Where the heavier nuclei go in HeH₄⁵⁺ as a piece of the triangular lattice

Sites 1–5 are fixed in the xy plane at (0,0), (1,1), (3,1), (5,1) and (7,1), with x in units of 0.55 and y in units of 0.55√3. Arrangement I has He on 1; II has He on 2; III has He on 3; IV has He on 4; V has He on 5. The other sites hold protons. An electron in ℝ³ has H = −½Δ − Σ Zᵢ/rᵢ in atomic units, Zᵢ being the 5 charges and rᵢ its distances to them. How do I, II, III, IV and V rank by the ground energy E, and by E + U with the nuclear repulsion U?

Bounds are rounded outwards (lower ones down, upper ones up). Differences and the percentage come from the printed bounds.

First, each one's point group, its repulsion, and the upper bound from an atomic orbital exp(−Zᵢrᵢ) on the best site:
I (Cs): U = 5/1.1 + 2/√3.63 + 2/2.2 + 2/√8.47 + 1/3.3 + 2/√15.73 is in [7.99878, 7.99879]. Site 1 feels the potential 1/1.1 + 1/1.91 + 1/2.91 + 1/3.97 ≈ 2.03, and gives E ≤ −3.99.
II (Cs): U = 6/1.1 + 1/√3.63 + 3/2.2 + 1/√8.47 + 2/3.3 + 1/√15.73 is in [8.54484, 8.54485]. Site 2 feels the potential 2/1.1 + 1/2.2 + 1/3.3 ≈ 2.58, and gives E ≤ −4.50.
III (Cs): U = 6/1.1 + 2/√3.63 + 3/2.2 + 1/√8.47 + 1/3.3 + 1/√15.73 is in [8.76668, 8.76669]. Site 3 feels the potential 2/1.1 + 1/1.91 + 1/2.2 ≈ 2.80, and gives E ≤ −4.72.
IV (Cs): U = 6/1.1 + 1/√3.63 + 3/2.2 + 2/√8.47 + 1/3.3 + 1/√15.73 is in [8.58542, 8.58543]. Site 4 feels the potential 2/1.1 + 1/2.2 + 1/2.91 ≈ 2.62, and gives E ≤ −4.54.
V (Cs): U = 5/1.1 + 1/√3.63 + 3/2.2 + 1/√8.47 + 2/3.3 + 2/√15.73 is in [7.88789, 7.88790]. Site 5 feels the potential 1/1.1 + 1/2.2 + 1/3.3 + 1/3.97 ≈ 1.92, and gives E ≤ −3.88.

By Lieb's monotonicity theorem, E can't fall if none of the 10 distances shrinks. No matching of equal nuclei does that for any two of I, II, III, IV and V.

Write E = −k²/2. Relative to −½Δ + k²/2, each k/rᵢ has the eigenvalue 1/n on the nth shell of Sturmians (hydrogen orbitals with exponent k) about its site. Raising these to 1/(N+1) past shell N can only strengthen the attraction, and dropping them only weaken it, so finite matrices enclose E (Birman–Schwinger). The table has these enclosures, and how many of the 10 pairs they order.
N | I | II | III | IV | V | by E | by E+U | time
2 | [−5.72, −3.05] | [−5.84, −3.37] | [−5.84, −3.40] | [−5.83, −3.31] | [−5.71, −2.93] | 0 | 0 | 0.2 s
4 | [−4.57, −3.75] | [−4.90, −4.18] | [−4.98, −4.40] | [−4.88, −4.18] | [−4.50, −3.63] | 0 | 0 | 0.2 s
6 | [−4.34, −4.03] | [−4.72, −4.46] | [−4.86, −4.70] | [−4.72, −4.49] | [−4.24, −3.92] | 6 | 0 | 0.3 s
8 | [−4.28, −4.14] | [−4.68, −4.56] | [−4.828, −4.762] | [−4.673, −4.579] | [−4.17, −4.02] | 8 | 5 | 1.0 s
11 | [−4.245, −4.192] | [−4.653, −4.610] | [−4.815, −4.786] | [−4.654, −4.615] | [−4.135, −4.077] | 9 | 7 | 7.1 s

N = 11 leaves open II/IV in E, and I/V, II/IV, III/IV in E + U. The ground state is invariant under its point group, and the same shells give a floor ρ under the second invariant level. So an invariant Gaussian trial function with variance σ² has Temple's E ≥ ⟨H⟩ − σ²/(ρ − ⟨H⟩).
I: 410 functions (18 s) give E ≤ ⟨H⟩ ≤ −4.224691 and σ² ≤ 0.000123; with ρ = −3.45, E(I) ≥ −4.224691 − 0.000123/0.774691 ≥ −4.22485.
II: 410 functions (16 s) give E ≤ ⟨H⟩ ≤ −4.636928 and σ² ≤ 0.000139; with ρ = −3.42, E(II) ≥ −4.636928 − 0.000139/1.216928 ≥ −4.63705.
III: 410 functions (18 s) give E ≤ ⟨H⟩ ≤ −4.803914 and σ² ≤ 0.000145; with ρ = −3.38, E(III) ≥ −4.803914 − 0.000145/1.423914 ≥ −4.80402.
IV: 410 functions (18 s) give E ≤ ⟨H⟩ ≤ −4.639288 and σ² ≤ 0.000148; with ρ = −3.48, E(IV) ≥ −4.639288 − 0.000148/1.159288 ≥ −4.63942.
V: 410 functions (18 s) give E ≤ ⟨H⟩ ≤ −4.112525 and σ² ≤ 0.000127; with ρ = −3.48, E(V) ≥ −4.112525 − 0.000127/0.632525 ≥ −4.11273.

With the best bounds above, the differences in E are IV − III in [0.16449, 0.16474], II − IV in [0.00223, 0.00250], I − II in [0.41207, 0.41236] and V − I in [0.11196, 0.11233]. So III < IV < II < I < V. The widest enclosure is 0.030% of the least difference between III and V, 0.691184. The differences in E + U are V − I in [0.00106, 0.00145], II − V in [0.13241, 0.13277], IV − II in [0.03807, 0.03836] and III − IV in [0.01651, 0.01678]. So I < V < II < IV < III. I beats V although its nuclei repel more.